A sum of squares for the cluster model in a field on an infinite chain of period two

Each site has a spin ½ with Pauli matrices X, Y, Z, and a string is a product of these. H is the sum of h over all shifts of the site numbers by multiples of 2. Enclose the ground-state energy per cell, e₀, for
  (a) h = −3Z₂X₃Z₄ − 2Z₁X₂Z₃ − 2Y₁ − 3Y₂
  (b) h = −3Z₂X₃Z₄ − 2Z₁X₂Z₃ − 3Y₁ − 3Y₂

Bounds are rounded outwards (lower ones down, upper ones up). Unless stated otherwise, percentages come from the rounded numbers as printed.

(a) Giving each term its own lowest eigenvalue, e₀ ≥ −10. The aim is to write the energy as a constant plus squares A†A, whose means cannot be negative. H is unchanged by shifts. Average the ground state over them, and write ≃ between operators that then have equal means. In A†A, two strings with real coefficients leave a cross term only if they commute, and a relative factor i reverses that. Take
  A₁ = 5 − 2Z₁X₂Z₃ − 4Y₃ − 3iZ₂Z₃Z₄ − Z₁Y₂Y₃Z₄
    A₁†A₁ = 55 − 20Z₁X₂Z₃ − 40Y₃ − 10Z₁Y₂Y₃Z₄ + 20Z₁Y₂Z₄ − 20Z₂X₃Z₄ ≃ 55 − 20Z₁X₂Z₃ − 40Y₁ − 10Z₁Y₂Y₃Z₄ + 20Z₁Y₂Z₄ − 20Z₂X₃Z₄
  A₂ = 5 − 5Z₂X₃Z₄ − 2Y₅ − 2iZ₁X₂X₃ − 3iZ₂X₃X₄
    A₂†A₂ = 67 − 50Z₂X₃Z₄ − 20Y₅ + 20Z₂X₃Z₄Y₅ − 20Z₁Y₂Z₄ − 30Y₄ ≃ 67 − 50Z₂X₃Z₄ − 20Y₁ + 20Z₂X₃Z₄Y₅ − 20Z₁Y₂Z₄ − 30Y₂
  A₃ = 4Z₂X₃Z₄ − Y₅ + 3iZ₂X₃X₄ − 2Z₂Y₃Y₄Z₅ − Z₂X₃X₅Z₆
    A₃†A₃ = 31 − 8Z₂X₃Z₄Y₅ − 24Y₄ − 16Z₃X₄Z₅ − 8Z₄X₅Z₆ + 4Z₃Y₄Y₅Z₆ ≃ 31 − 8Z₂X₃Z₄Y₅ − 24Y₂ − 16Z₁X₂Z₃ − 8Z₂X₃Z₄ + 4Z₁Y₂Y₃Z₄
Let W = 2A₁†A₁ + 2A₂†A₂ + 5A₃†A₃, and compare it with the energy term by term:
operator | coefficient in W | in 60h
Z₂X₃Z₄ | 2·(−20) + 2·(−50) + 5·(−8) = −180 | −180
Z₁X₂Z₃ | 2·(−20) + 5·(−16) = −120 | −120
Y₁ | 2·(−40) + 2·(−20) = −120 | −120
Y₂ | 2·(−30) + 5·(−24) = −180 | −180
Z₁Y₂Y₃Z₄ | 2·(−10) + 5·4 = 0 | 0
Z₁Y₂Z₄ | 2·20 + 2·(−20) = 0 | 0
Z₂X₃Z₄Y₅ | 2·20 + 5·(−8) = 0 | 0
1 | 2·55 + 2·67 + 5·31 = 399 | 0
So 60h ≃ W − 399. As ⟨W⟩ ≥ 0, e₀ ≥ −6.65.

For an upper bound, start from the uniform mixture with Z₁X₂Z₃ = Z₂X₃Z₄ = 1, repeated every two sites. With c = cos θ and s = sin θ, U = exp(iθG/2) has U†PU = cP + i·sPG if P anticommutes with G. Apply U, with all its repeats, in turn for
  G = Z₁Z₂Z₃, c₁ = 12/13, s₁ = −5/13
  G = Z₂Z₃Z₄, c₂ = 40/41, s₂ = −9/41
Only products of the fixed strings have nonzero means in the starting state, so ⟨Z₂X₃Z₄⟩ = c₁²c₂ = 5760/6929, ⟨Z₁X₂Z₃⟩ = c₁c₂² = 19200/21853, ⟨Y₁⟩ = −c₁²s₂ = 1296/6929, ⟨Y₂⟩ = −s₁c₂² = 8000/21853. This gives ⟨h⟩ = −3·(5760/6929) − 2·(19200/21853) − 2·(1296/6929) − 3·(8000/21853) ≤ −5.7233.

Hence −6.65 ≤ e₀ ≤ −5.7233, a gap of 16% of the trial energy's depth below the spectrum's mean (at 0). A ring of 12 sites gives −6.059 (uncertified). Of the unrounded lower bound's slack in that ring, in shares rounded to add up, the squares in turn hold 31%, 44%, 25%.

(b) Term by term, e₀ ≥ −11. Average as before. Take
  A₁ = 6 − 2Z₂X₃Z₄ − 2Z₃X₄Z₅ − 2Y₃ − 3Y₄
    A₁² = 57 − 24Z₂X₃Z₄ − 24Z₃X₄Z₅ − 24Y₃ − 36Y₄ + 8Z₂Y₃Y₄Z₅ + 12Y₃Y₄ ≃ 57 − 24Z₂X₃Z₄ − 24Z₁X₂Z₃ − 24Y₁ − 36Y₂ + 8Z₂Y₃Y₄Z₅ + 12Y₁Y₂
  A₂ = 4 − 3Y₅ − 2Z₂Y₃Y₄Z₅
    A₂² = 29 − 24Y₅ − 16Z₂Y₃Y₄Z₅ ≃ 29 − 24Y₁ − 16Z₂Y₃Y₄Z₅
  A₃ = 2Y₁ − 3Y₂ + 2iX₂X₃Z₄
    A₃†A₃ = 17 − 12Y₁Y₂ − 12Z₂X₃Z₄
Let W = 2A₁² + A₂² + 2A₃†A₃:
operator | in W | in 24h
Z₂X₃Z₄ | 2·(−24) + 2·(−12) = −72 | −72
Z₁X₂Z₃ | 2·(−24) = −48 | −48
Y₁ | 2·(−24) − 24 = −72 | −72
Y₂ | 2·(−36) = −72 | −72
Z₂Y₃Y₄Z₅ | 2·8 − 16 = 0 | 0
Y₁Y₂ | 2·12 + 2·(−12) = 0 | 0
1 | 2·57 + 29 + 2·17 = 177 | 0
So 24h ≃ W − 177. Thus e₀ ≥ −59/8 = −7.375.

For an upper bound, start from the state with Y₁ = Y₂ = 1, repeated every two sites. Apply U, with all its repeats, in turn for
  G = Z₂Z₃Z₄, c₁ = 24/25, s₁ = 7/25
  G = Z₁Z₂Z₃, c₂ = 40/41, s₂ = 9/41
Then ⟨Z₂X₃Z₄⟩ = s₁c₂² = 448/1681, ⟨Z₁X₂Z₃⟩ = c₁²s₂ = 5184/25625, ⟨Y₁⟩ = c₁c₂² = 1536/1681, ⟨Y₂⟩ = c₁²c₂ = 4608/5125. This gives ⟨h⟩ = −3·(448/1681) − 2·(5184/25625) − 3·(1536/1681) − 3·(4608/5125) ≤ −6.6427.

Hence −7.375 ≤ e₀ ≤ −6.6427, a gap of 11% of the trial energy's depth below the spectrum's mean (at 0). A ring of 12 sites gives −6.800. The squares hold 34%, 36%, 30%.